Densest packings on the fcc lattice of corners and face centres that avoid given separations

The infinite fcc lattice of corners and face centres consists of the integer points (x, y, z) with no odd coordinate (type A) or two (type B), with metric R² = x² + y² + z². Each site has an occupation n = 0 or 1. Pairs fall into symmetry classes, and no two particles may form a pair of an excluded class.

class | R² | example | pairs per site
1 | 2 | (0,0,0) to (1,1,0), A–B | 3
1′ | 2 | (1,1,0) to (1,0,1), B–B | 3
2 | 4 | (−1,1,0) to (1,1,0), B–B, ends share 2 class-1 neighbours | 3/2
2′ | 4 | (0,0,0) to (2,0,0), A–A | 3/4
2″ | 4 | (0,1,1) to (2,1,1), B–B, ends share no class-1 neighbours | 3/4
3 | 6 | (0,0,0) to (2,1,1), A–B | 6
3′ | 6 | (1,1,0) to (−1,0,1), B–B | 6
4 | 8 | (−1,0,1) to (1,2,1), B–B, ends share no class-1 neighbours | 3

Bound the greatest density θ of this hard-core gas, over all configurations, when the excluded classes are {1, 1′, 2, 2′, 2″}, {1, 1′, 2, 2′, 2″, 3}, {1, 1′, 2, 2′, 2″, 3, 3′} or {1, 1′, 2, 2′, 2″, 3, 3′, 4}.

An inequality that holds in every state of a small cluster can be averaged over all the cluster's symmetry images. That makes it a linear constraint on θ = ⟨n⟩ in any configuration, periodic or not. Below, a, b, c, … are the values on a cluster's sites, in order, and brackets give the classes of their pairs. In terms of the densities on each type of site, θ = (θ_A + 3θ_B)/4.

Excluding {1, 1′, 2, 2′, 2″}.
On the regular octahedron a (1,0,−1), b (1,−1,0), c (0,0,0), d (2,0,0), e (1,1,0), f (1,0,1) [types BBAABB; all pairs excluded], only one particle fits, so 1 − 2θ_A − 4θ_B ≥ 0. Hence θ ≤ 3/16.
On the regular octahedron a (1,1,0), b (1,0,1), c (0,1,1), d (2,1,1), e (1,2,1), f (1,1,2) [types BBBBBB; all pairs excluded], only one particle fits, so 1 − 6θ_B ≥ 0. With the constraints so far, θ ≤ 1/6.
With particles only where 5x + 3y + z ≡ 0 mod 12 (24-site cell, space group C2/m), θ = 1/6 is attained.

Excluding {1, 1′, 2, 2′, 2″, 3}.
On a (0,0,0), b (2,0,0), c (1,1,0), d (1,0,1), e (0,1,1), f (2,1,1), g (1,2,1), k (1,1,2) [types AABBBBBB; all pairs excluded], only one particle fits, so 1 − 2θ_A − 6θ_B ≥ 0. With the constraints so far, θ ≤ 1/8.
With particles only at (1,1,0), with periods (2,2,0), (2,0,2), (0,2,2) (8-site cell, space group I4/mmm), θ = 1/8 is attained.

Excluding {1, 1′, 2, 2′, 2″, 3, 3′}. The bound θ ≤ 1/8 still holds.
With the same packing, θ = 1/8 is attained.

Excluding {1, 1′, 2, 2′, 2″, 3, 3′, 4}. The bound θ ≤ 1/8 still holds.
With particles only at (0,0,0), with periods (2,2,0), (2,0,2), (0,2,2) (8-site cell, space group Fm-3m), θ = 1/8 is attained.

excluded classes | sites in the largest cluster that the bound uses | upper bound | packing's density | gap relative to that density
{1, 1′, 2, 2′, 2″} | 6 | 1/6 | 1/6 | 0
{1, 1′, 2, 2′, 2″, 3} | 8 | 1/8 | 1/8 | 0
{1, 1′, 2, 2′, 2″, 3, 3′} | 8 | 1/8 | 1/8 | 0
{1, 1′, 2, 2′, 2″, 3, 3′, 4} | 8 | 1/8 | 1/8 | 0